Consistent marginals for the spin-½ XX bond-alternating chain with a staggered field along z

Each cell n ∈ ℤ has spins aₙ and bₙ of length ½ (ħ = 1), and

H = Σₙ [aˣₙbˣₙ + aʸₙbʸₙ + 2 (bˣₙaˣₙ₊₁ + bʸₙaʸₙ₊₁) + 0.5 aᶻₙ − 0.5 bᶻₙ].

Bound the ground-state energy per cell, e, by requiring a cluster's density matrix to look translation invariant.

Gaps and percentages come from the printed, rounded numbers, unless stated otherwise.

On the consecutive sites a₁, b₁, a₂, b₂, a₃ (written a₁…a₃), sharing each term equally among its copies gives

K = (1/2) (aˣ₁bˣ₁ + aʸ₁bʸ₁ + aˣ₂bˣ₂ + aʸ₂bʸ₂) + bˣ₁aˣ₂ + bʸ₁aʸ₂ + bˣ₂aˣ₃ + bʸ₂aʸ₃ + (1/6) (aᶻ₁ + aᶻ₂ + aᶻ₃) − (1/4) (bᶻ₁ + bᶻ₂),

whose translates add up to H. The lowest sectors of K begin at −0.735 for total Sᶻ = −3/2 (5 states), −1.25733 for −½ (10) and −1.091 for ½ (10). The lowest is a root of 1728λ⁴ + 576λ³ − 2388λ² − 406λ + 91. So e ≥ −1.2574 (bounds are verified and rounded outwards). Averaged over translations, the true state has the same reduced density matrix (marginal) on a₁b₁a₂ and a₂b₂a₃, and minimizing ⟨K⟩ under that condition raises the bound to −1.1938. To see what matters, each row below requires one more operator to have the same mean on all its copies in the cluster. Each was picked for its gain and simplicity, from up to 13 tried at that step.

operator | copies' means in the previous optimal density matrix | e ≥ | part of the full gain so far | lost if only this row is dropped (from unrounded values)
aᶻₙ | −0.43, −0.23, −0.21 | −1.2225 | 55% | 83%
bˣₙaˣₙ₊₁ + bʸₙaʸₙ₊₁ | −0.361, −0.413 | −1.2011 | 89% | 23%
aˣₙbˣₙ + aʸₙbʸₙ | −0.213, −0.137 | −1.1951 | 98% | 4%
aˣₙbᶻₙaˣₙ₊₁ + aʸₙbᶻₙaʸₙ₊₁ | −0.023, −0.011 | −1.1941 | 99.5% | 2%

The multipliers of these conditions add terms that cancel between translates. Rounded, they give the certificate

K′ = 0.4 (aˣ₁bˣ₁ + aʸ₁bʸ₁) + 0.6 (aˣ₂bˣ₂ + aʸ₂bʸ₂) + 1.6 (bˣ₁aˣ₂ + bʸ₁aʸ₂) + 0.4 (bˣ₂aˣ₃ + bʸ₂aʸ₃) + 0.5 aᶻ₂ − 0.25 bᶻ₁ − 0.25 bᶻ₂ − 0.2 (aˣ₁bᶻ₁aˣ₂ + aʸ₁bᶻ₁aʸ₂) + 0.2 (aˣ₂bᶻ₂aˣ₃ + aʸ₂bᶻ₂aʸ₃).

The lowest sectors of K′ begin at −1.1982 for total Sᶻ = −½, −1.188 for ½ and −1.078 for 3/2. So e ≥ −1.1982. The last row's −1.1941 uses the multipliers before rounding, and the full −1.1938 uses all the conditions, in separate certificates.

Matrix-product states of bond dimension χ give e ≤ −1.1790 (χ = 2), −1.18617 (χ = 4) and −1.18624 (χ = 8 to 32). The best product state found has −0.83333, so the correlation energy is about 0.35291. The table's three lower bounds impose no condition, equal means for the terms of H, and equal marginals. The gap from the third to −1.18624 is given relative to the correlation energy.

best cluster tried of each length | states | no condition | terms of H | marginals | gap | time
a₁b₁a₂ | 8 | −1.305 | −1.255 | −1.255 | 19% | 0.03 s
a₁…b₂ | 16 | −1.345 | −1.225 | −1.225 | 11% | 0.04 s
a₁…a₃ | 32 | −1.2574 | −1.1947 | −1.1938 | 2.1% | 0.06 s
a₁…b₃ | 64 | −1.289 | −1.1938 | −1.1938 | 2.1% | 0.07 s
a₁…a₄ | 128 | −1.237 | −1.1883 | −1.1881 | 0.53% | 0.1 s
a₁…b₄ | 256 | −1.262 | −1.1881 | −1.1881 | 0.53% | 0.3 s
a₁…a₅ | 512 | −1.226 | −1.18686 | −1.18673 | 0.14% | 2 s

Hence −1.18673 ≤ e ≤ −1.18624. The lower bound comes from the marginals on a₁…a₅, by a separate certificate that is not printed. On a₁…a₅, operators outside H close 21% of the gap left at −1.18686.

uncertified mean | optimum on 5 spins | on 9 | trial state
aˣₙbˣₙ + aʸₙbʸₙ | −0.158 | −0.141 | −0.139
bˣₙaˣₙ₊₁ + bʸₙaʸₙ₊₁ | −0.408 | −0.410 | −0.410
aᶻₙ | −0.219 | −0.226 | −0.227
bᶻₙ | 0.219 | 0.226 | 0.227
aˣₙbᶻₙaˣₙ₊₁ + aʸₙbᶻₙaʸₙ₊₁ | −0.015 | −0.021 | −0.022

The optimum has entropy 0.86 bits on a₁…a₃ but 1.03 on a₁b₁a₂, a drop that no translation-invariant state can have. On a₁…a₅ the drop is 0.18 bits.

With coefficient g on O = −aᶻₙ + bᶻₙ, equal marginals within a₁…b₄ and freshly optimized trial states with χ ≤ 16 give:

g | e ≥ | e ≤ | product state | gap | ⟨O⟩ at the optimum | in the trial state
−0.25 | −1.0996 | −1.0962 | −0.7708 | 1.0% | 0.249 | 0.255
−0.5 | −1.1881 | −1.18624 | −0.83333 | 0.53% | 0.449 | 0.454
−0.75 | −1.31936 | −1.31855 | −0.93750 | 0.21% | 0.593 | 0.596
−1 | −1.48088 | −1.48054 | −1.08333 | 0.086% | 0.693 | 0.694
−1.5 | −1.861160 | −1.861094 | −1.500000 | 0.018% | 0.814 | 0.815